Density-matrix conditions for an eight-site piece of the square lattice in the attractive Hubbard model

The sites, with one orbital each, lie on a square grid:

 1   2
 3   4   5   6
     7   8

The nine nearest-neighbour bonds are 1–2, 3–4–5–6, 7–8, 1–3, 2–4, 4–7 and 5–8. The Hamiltonian is H = −Σ tᵢⱼhᵢⱼ + U Σ nᵢ↑nᵢ↓, where hᵢⱼ = Σσ (c†ᵢσ cⱼσ + h.c.) hops along a bond. The hopping tᵢⱼ is −0.3 on the diagonals 1–4, 2–3, 2–5, 3–7, 4–8, 5–7 and 6–8, and 1 on the other bonds, with U = −4.

We bound E₀, the lowest energy of this finite lattice model with four electrons and any spin, by minimizing ⟨H⟩ under conditions that every two-electron density matrix obeys. The dual solutions are verified in interval arithmetic.

Bounds are rounded outwards (lower ones down, upper ones up). Gaps, gains and their percentages come from the printed numbers.

The one-electron levels are −2.006, −1.456, −0.967, −0.415, −0.254, 0.478, 1.592 and 3.030, so four free electrons close a shell below a gap of 0.489. The best determinant found gives E₀ ≤ −10.5111 and a Lanczos vector of spin 0 over 784 determinants gives E₀ ≤ −11.1718, a correlation energy of 0.6607.

Averaged over spin rotations, the one- and two-electron density matrices have 1108 distinct entries, which fix ⟨H⟩ and are tied by ⟨Σnᵢ⟩ = 4 and ⟨c†c(Σnᵢ − 4)⟩ = 0. Condition D asks for ⟨A†A⟩ ≥ 0 for every combination A of products cc, which gives blocks of 36 singlet and 28 triplet pairs. Alone, it lets all 6 electron pairs take the ground state of two electrons with the one-body terms divided by 3. That energy is at least −4.2767 for a singlet and −1.1542 for a triplet, so E₀ ≥ 6×(−4.2767) = −25.6602. This puts 2.51 electrons in one orbital.

Q does the same for c†c†, and G for c†c less a constant, with 64 charge and 64 spin operators. T1 and T2 ask for ⟨A†A + AA†⟩ ≥ 0 with A made of ccc or of c†cc, in which three-electron terms cancel. Here their terms lie on at most two sites or on one of the 14 connected triples.

conditions | largest block | seconds | E₀ ≥ | gap/correlation energy
DQ | 36 | 0.6 | −25.524 | 2172%
DG | 64 | 1.2 | −11.2696 | 15%
DQG | 64 | 1.5 | −11.2696 | 15%
DQG + T1 | 84 | 1.5 | −11.2696 | 15%
DQG + T2 terms within a bond | 64 | 1.4 | −11.2696 | 15%
DQG + T2 terms on any two sites | 176 | 2.3 | −11.2373 | 9.9%
DQG + T1 + T2 | 260 | 6.1 | −11.2046 | 5.0%

The optima found violate the missing conditions by these lowest eigenvalues, for A with a unit vector of coefficients over distinct products of spin orbitals.

optimum | Q (singlet, triplet) | G (charge, spin) | T1 (spin ½, 3/2) | T2 (spin ½, 3/2)
D | −0.56, −0.56 | −1.1, −2.5 | −0.72, −0.66 | −2.5, −2.5
DQ | imposed | −0.85, −1.3 | −0.24, −0.16 | −1.3, −1.3
DG | ≥ 0, ≥ 0 | imposed | ≥ 0, ≥ 0 | −0.031, −0.016
DQG | imposed | imposed | ≥ 0, ≥ 0 | −0.031, −0.016
DQG + T1 | imposed | imposed | imposed | −0.031, −0.016

A most violated T2 operator at the DQG optimum has 3%, 65% and 32% of its weight on one, two and three sites. Of the 0.0650 that T1 and T2 gain together, T1 alone brings 0% and T2 within bonds 0%. Taking one block out of DQG lowers its unrounded bound by 13.874 for G's spin block, 0.035 for D's singlets, 0.014 for G's charge block and 0.008 for D's triplets, and by under 0.001 for Q's singlets or Q's triplets. Some of the uncertified optimal moments compare with the trial state's as follows.

moment | DQ | DQG | all five | trial state
⟨n₁⟩ | 0.442 | 0.523 | 0.504 | 0.526
⟨n₂⟩ | 0.458 | 0.491 | 0.485 | 0.495
⟨n₃⟩ | 0.449 | 0.381 | 0.379 | 0.375
⟨n₄⟩ | 1.131 | 0.955 | 0.947 | 0.940
⟨n₅⟩ | 0.592 | 0.822 | 0.854 | 0.876
⟨n₁↑n₁↓⟩ | 0.636 | 0.205 | 0.195 | 0.205
⟨n₂↑n₂↓⟩ | 0.652 | 0.182 | 0.177 | 0.180
⟨n₃↑n₃↓⟩ | 0.638 | 0.136 | 0.134 | 0.131
⟨n₄↑n₄↓⟩ | 1.612 | 0.372 | 0.363 | 0.357
⟨n₅↑n₅↓⟩ | 0.842 | 0.325 | 0.337 | 0.346
⟨h₁₂⟩ | 0.246 | 0.649 | 0.632 | 0.660
⟨h₁₃⟩ | 0.243 | 0.561 | 0.549 | 0.565
⟨h₂₄⟩ | 0.385 | 0.710 | 0.715 | 0.717
⟨h₃₄⟩ | 0.386 | 0.674 | 0.673 | 0.667
⟨h₄₅⟩ | 0.438 | 0.822 | 0.808 | 0.799
⟨S₁·S₂⟩ | −0.020 | −0.039 | −0.038 | −0.041
⟨S₁·S₃⟩ | −0.020 | −0.033 | −0.033 | −0.034
⟨S₂·S₄⟩ | −0.030 | −0.038 | −0.040 | −0.042
⟨S₃·S₄⟩ | −0.030 | −0.035 | −0.036 | −0.037
natural occupation 1 | 1.339 | 1.679 | 1.671 | 1.666
natural occupation 2 | 0.661 | 1.234 | 1.228 | 1.263
natural occupation 3 | 0.540 | 0.382 | 0.404 | 0.394
natural occupation 4 | 0.491 | 0.331 | 0.333 | 0.314

As U varies, the first three rungs give these lower bounds.

U | best determinant | trial spin | E₀ ≤ | DQ | DG | DQG | last gap/correlation energy
−4 | −10.5111 | 0 | −11.1718 | −25.524 | −11.2696 | −11.2696 | 15%
1 | −6.3602 | 0 | −6.4474 | −6.545 | −6.4537 | −6.4516 | 4.8%
2 | −5.838 | 0 | −6.123 | −6.361 | −6.149 | −6.142 | 6.7%
4 | −5.207 | 0 | −5.746 | −6.192 | −5.824 | −5.814 | 13%
8 | −4.927 | 0 | −5.431 | −6.074 | −5.593 | −5.585 | 31%
16 | −4.845 | 1 | −5.274 | −6.004 | −5.477 | −5.469 | 45%